Ising model on the ABC-stacked kagome lattice, with J₁, J₂, J₃, J₄ and J₅

The infinite ABC-stacked kagome lattice has sites (3,0,0), (1,1,0), (0,1,1), repeated with periods (2,0,1), (0,2,−1) and (−2,2,1), with metric R² = x² + xy + y² + 4z². Each site has a spin σ = ±1, and H = Σ J σᵢσⱼ, counting each pair once, with couplings labelled by symmetry class.

class | R² | example | pairs per site
1 | 3 | (3,0,0) to (1,1,0) | 2
2 | 5 | (1,1,0) to (0,1,1) | 2
3 | 8 | (−2,1,0) to (0,1,1) | 2
4 | 9 | (3,0,0) to (0,3,0) | 2
5 | 11 | (3,0,0) to (0,1,1) | 4

Bound the ground-state energy per site, E₀, for (J₁, J₂, J₃, J₄, J₅) = (6, 4, 1, 2, −1), (6, −5, −1, 2, 2), (10, −10, 4, 9, 11) and (6, 4, −3, −4, 2).

With spatial averages C = ⟨σᵢσⱼ⟩, the energy per site is E = 2J₁C₁ + 2J₂C₂ + 2J₃C₃ + 2J₄C₄ + 4J₅C₅. An inequality that holds in every state of a small cluster can be averaged over all the cluster's symmetry images. That makes it a linear constraint on these moments in any configuration, periodic or not. Below, a, b, c, … are the values on a cluster's sites, in order, and brackets give the classes of their pairs. Each step adds a constraint that the last optimum violates, and minimizes E again. The steps were picked from a wider search, with the final certificate known.

For (6, 4, 1, 2, −1), E = 12C₁ + 8C₂ + 2C₃ + 4C₄ − 4C₅. Term by term, E ≥ −30 at the moments (C₁, C₂, C₃, C₄, C₅) = (−1, −1, −1, −1, 1).
On the triangle a (1,1,0), b (0,1,1), c (1,2,1) [bc in class 1; ab, ac in 2], ⟨(a+b+c)²⟩ = 3 + 2C₁ + 4C₂ ≥ 1, as the sum is odd, so L₁ = 1 + C₁ + 2C₂ ≥ 0. It was −2 at the last optimum; now linear programming gives E ≥ −22 at (−1, 0, −1, −1, 1).
On the equilateral triangle a (2,−1,0), b (3,0,0), c (1,1,0) [all pairs in class 1], (a+b+c)² ≥ 1 gives L₂ = 1 + 3C₁ ≥ 0. It was −2; now E ≥ −50/3 at (−1/3, −1/3, −1, −1, 1).
On (1,−2,0), (−2,1,0), (1,1,0) [all pairs in class 4], (a+b+c)² ≥ 1 gives L₃ = 1 + 3C₄ ≥ 0. It was −2; now E ≥ −14 at (−1/3, −1/3, −1, −1/3, 1).
On (3,0,0), (1,−1,1), (0,1,1) [bc in 1; ab, ac in 5], (b+c−a)² ≥ 1 gives L₄ = 1 + C₁ − 2C₅ ≥ 0. It was −4/3; now E ≥ −34/3 at (−1/3, −1/3, −1, −1/3, 1/3).
On (2,−1,0), (1,1,0), (0,1,1) [ab in 1; bc in 2; ac in 3], (a+b+c)² ≥ 1 gives L₅ = 1 + C₁ + C₂ + C₃ ≥ 0. It was −2/3; now E ≥ −10 at (−1/3, −1/3, −1/3, −1/3, 1/3).
On a (3,0,0), b (1,1,0), c (0,1,1), d (3,1,1), e (1,2,1) [ab, ce, de in 1; ad, bc, be in 2; ae, bd in 3; cd in 4; ac in 5], ⟨(a+b+c+d+e)²⟩ = 5 + 6C₁ + 6C₂ + 4C₃ + 2C₄ + 2C₅ ≥ 1, so L₆ = 2 + 3C₁ + 3C₂ + 2C₃ + C₄ + C₅ ≥ 0. It was −2/3; now E ≥ −28/3 at (−1/3, −1/3, 0, −1/3, 1/3).
The certificate is E + 28/3 = (5/2)L₁ + (4/3)L₂ + L₃ + (5/2)L₄ + L₆, in which no term is negative. From above, a search of periodic cells suggests σ = −1 only where 2x − 3y + 4z ≡ 0, 1, 3, 5, 6, 8, 11, 14 mod 16 (24-site cell). Per cell 32 of 48, 32 of 48, 24 of 48, 32 of 48 and 32 of 96 pairs are antiparallel, which matches the optimum, so E₀ = −28/3.
Relative to the ordering energy (a uniformly random configuration’s energy minus this one’s), 28/3, the gap went 221%, 136%, 79%, 50%, 21%, 7.1%, 0, and dropping one constraint reopens it to 36% (L₁), 29% (L₂), 21% (L₃), 36% (L₄) or 7.1% (L₆). For general couplings the multipliers are (2J₂ − 3J₃)/2 on L₁, (2J₁ − J₂ − 2J₃ + 2J₅)/3 on L₂, (2J₄ − J₃)/3 on L₃, (J₃ − 4J₅)/2 on L₄ and J₃ on L₆. Varying J₂ alone, the proof holds for 3/2 ≤ J₂ ≤ 8. Below 3/2 the structure is beaten by σ = −1 only where y + z ≡ 0 mod 2 (6-site cell), with moments (−1/3, 1/3, −1, −1/3, 1/3).

For (6, −5, −1, 2, 2), E = 12C₁ − 10C₂ − 2C₃ + 4C₄ + 8C₅. With L₁ to L₆, E ≥ −76/3 at (−1/3, 1, 1, −1/3, −1).
On the sites of L₁, (b+c−a)² ≥ 1 gives L₇ = 1 + C₁ − 2C₂ ≥ 0. It was −4/3; now E ≥ −56/3 at (−1/3, 1/3, 1, −1/3, −1).
On the sites of L₄, (a+b+c)² ≥ 1 gives L₈ = 1 + C₁ + 2C₅ ≥ 0. It was −4/3; now E ≥ −40/3 at (−1/3, 1/3, 1, −1/3, −1/3).
On the sites of L₅, (a+b−c)² ≥ 1 gives L₉ = 1 + C₁ − C₂ − C₃ ≥ 0. It was −2/3; now E ≥ −12 at (−1/3, 1/3, 1/3, −1/3, −1/3).
On the sites of L₆, ⟨(c+d+e−a−b)²⟩ = 5 + 6C₁ − 6C₂ − 4C₃ + 2C₄ − 2C₅ ≥ 1, so L₁₀ = 2 + 3C₁ − 3C₂ − 2C₃ + C₄ − C₅ ≥ 0. It was −2/3; now E ≥ −34/3 at (−1/3, 1/3, 0, −1/3, −1/3).
The certificate is E + 34/3 = (1/3)L₂ + L₃ + (7/2)L₇ + (9/2)L₈ + L₁₀. Take σ = −1 only at (1,1,0), (1,4,0), (0,1,1), (1,2,1), (1,0,2), (1,3,2), with periods (2,2,0), (4,−4,1), (−4,4,2) (12-site cell). Per cell 16 of 24, 8 of 24, 12 of 24, 16 of 24 and 32 of 48 pairs are antiparallel, which matches the optimum, so E₀ = −34/3.
Relative to the ordering energy, 34/3, the gap went 124%, 65%, 18%, 5.9%, 0, and dropping one constraint reopens it to 2.0% (L₂), 18% (L₃), 41% (L₇), 53% (L₈) or 5.9% (L₁₀). For general couplings the multipliers are (2J₁ + J₂ + 2J₃ − 2J₅)/3 on L₂, (J₃ + 2J₄)/3 on L₃, (3J₃ − 2J₂)/2 on L₇, (4J₅ − J₃)/2 on L₈ and −J₃ on L₁₀. Varying J₃ alone, the proof holds for −3/2 ≤ J₃ ≤ 0.

For (10, −10, 4, 9, 11), E = 20C₁ − 20C₂ + 8C₃ + 18C₄ + 44C₅. With L₁ to L₁₀, E ≥ −58 at (1, 1, −1, −1/3, −1).
On (1,−2,0), (1,1,0), (−1,0,1) [ac in 3; ab in 4; bc in 5], (a+b+c)² ≥ 1 gives L₁₁ = 1 + C₃ + C₄ + C₅ ≥ 0. It was −4/3; now E ≥ −142/3 at (1, 1, 1/3, −1/3, −1).
On (3,0,0), (1,1,0), (0,1,1) [ab in 1; bc in 2; ac in 5], (a−b+c)² ≥ 1 gives L₁₂ = 1 − C₁ − C₂ + C₅ ≥ 0. It was −2; now E ≥ −118/3 at (0, 1/2, −1/6, −1/3, −1/2).
On a (3,0,0), b (1,1,0), c (1,−1,1), d (0,1,1), e (1,2,1) [ab, cd, de in 1; bd, be in 2; ae, bc in 3; ce in 4; ac, ad in 5], ⟨(a−b+c+d+e)²⟩ = 5 + 2C₁ − 4C₂ + 2C₄ + 4C₅ ≥ 1, so L₁₃ = 2 + C₁ − 2C₂ + C₄ + 2C₅ ≥ 0. It was −1/3; now E ≥ −110/3 at (−1/3, 1/3, −1/3, −1/3, −1/3).
On a (1,−2,0), b (2,−1,0), c (1,1,0), d (−1,0,1), e (0,1,1) [ab, bc, de in 1; ce in 2; ad, be in 3; ac in 4; ae, bd, cd in 5], ⟨(a+b+c+d+e)²⟩ = 5 + 6C₁ + 2C₂ + 4C₃ + 2C₄ + 6C₅ ≥ 1, so L₁₄ = 2 + 3C₁ + C₂ + 2C₃ + C₄ + 3C₅ ≥ 0. It was −2/3; now E ≥ −542/15 at (−1/15, 1/3, −1/5, −1/3, −7/15).
On (1,1,0), (0,1,1), (2,1,2) [ab in 2; bc in 3; ac in a further class 7′, with R² = 17], (b+c−a)² ≥ 1 gives 1 − C₂ + C₃ − C₇′ ≥ 0. On a (1,0,−1), b (1,−2,0), c (−1,−1,0), d (−2,1,0), e (0,1,1) [bc, cd in 1; ab, de in 3; bd in 4; ac, ad, be, ce in 5; ae in 7′], ⟨(a+b+c+d+e)²⟩ = 5 + 4C₁ + 4C₃ + 2C₄ + 8C₅ + 2C₇′ ≥ 1, so 2 + 2C₁ + 2C₃ + C₄ + 4C₅ + C₇′ ≥ 0. Adding these two cancels C₇′ and leaves L₁₅ = 3 + 2C₁ − C₂ + 3C₃ + C₄ + 4C₅ ≥ 0. It was −4/15; now E ≥ −322/9 at (1/9, 1/3, −1/9, −1/3, −5/9).
The certificate is E + 322/9 = (22/9)L₃ + 8L₈ + (4/3)L₁₂ + 8L₁₃ + (8/3)L₁₅. Take σ = −1 only where 2x + 4y − z ≡ 0, 3, 6 mod 18 (18-site cell). Per cell 16 of 36, 12 of 36, 20 of 36, 24 of 36 and 56 of 72 pairs are antiparallel, which matches the optimum, so E₀ = −322/9.
Relative to the ordering energy, 322/9, the gap went 62%, 32%, 9.9%, 2.5%, 0.99%, 0, and dropping one constraint reopens it to 1.7% (L₃), 15% (L₈), 7.5% (L₁₃) or 0.99% (L₁₅). Dropping just L₁₂ costs nothing. As C₁ = 1/9 − (1/9)L₃ − (2/3)L₁₂ + (1/3)L₁₃, any configuration within ε of E₀ has 1/9 − (1/2)ε ≤ C₁ ≤ 1/9 + (1/24)ε.

For (6, 4, −3, −4, 2), E = 12C₁ + 8C₂ − 6C₃ − 8C₄ + 8C₅. With L₁ to L₁₅, E ≥ −70/3 at (−1/3, −1/3, 1, 1, −1/3).
On the sites of L₁₁, (b+c−a)² ≥ 1 gives L₁₆ = 1 − C₃ − C₄ + C₅ ≥ 0. It was −4/3; now E ≥ −46/3 at (−1/3, −1/3, −1/3, 1, −1/3).
On a (2,−1,0), b (3,0,0), c (1,1,0), d (0,1,1), e (1,2,1) [ab, ac, bc, de in 1; cd, ce in 2; ad, be in 3; ae, bd in 5], ⟨(a+b+c+d+e)²⟩ = 5 + 8C₁ + 4C₂ + 4C₃ + 4C₅ ≥ 1, so L₁₇ = 1 + 2C₁ + C₂ + C₃ + C₅ ≥ 0. It was −2/3; now E ≥ −44/3 at (−1/3, −1/3, 0, 1, 0).
On (−2,1,0), (1,1,0), (0,1,1) [bc in 2; ac in 3; ab in 4], (b+c−a)² ≥ 1 gives L₁₈ = 1 + C₂ − C₃ − C₄ ≥ 0. It was −1/3; now E ≥ −14 at (−1/3, −1/3, 1/3, 1/3, −1/3).
On a (2,−1,0), b (3,0,0), c (1,1,0), d (−1,2,0), e (0,3,0), f (1,−1,1), g (0,1,1), k (3,1,1), l (1,2,1), add these lines, whose means follow the arrows:
  2(cd + ce + de) + fg + kl → 8C₁
  2(cg + cl + dg + el) → 8C₂
  −(ag + bl) → −2C₃
  −(ad + be + fl + gk) → −4C₄
  ak + al + bf + bg + df + ek → 6C₅
Over 2⁹ states the least sum is −8, so L₁₉ = 4 + 4C₁ + 4C₂ − C₃ − 2C₄ + 3C₅ ≥ 0. It was −2/3; now E ≥ −118/9 at (−1/3, −1/9, −1/9, 1, −1/9).
The certificate is E + 118/9 = (16/9)L₂ + 3L₁₆ + (4/3)L₁₈ + (5/3)L₁₉ + (1/3)(1 − C₄). Take σ = −1 only where 2x − z ≡ 0, 1, 4 mod 6 (18-site cell). Per cell 24 of 36, 20 of 36, 20 of 36, 0 of 36 and 40 of 72 pairs are antiparallel, which matches the optimum, so E₀ = −118/9.
Relative to the ordering energy, 118/9, the gap went 78%, 17%, 12%, 6.8%, 0, and dropping one constraint reopens it to 15% (L₂), 10% (L₁₆), 6.8% (L₁₈) or 6.8% (L₁₉). The simpler choice of σ = −1 only where y ≡ 0 mod 2 (3-site cell) has moments (−1/3, −1/3, 1, −1/3, −1/3), so the certificate's nonzero term is 1 − C₄ = 4/3, and it lies (1/3)·(4/3) = 4/9 above the lower bound.

The searches whose results were kept took 0.8 s.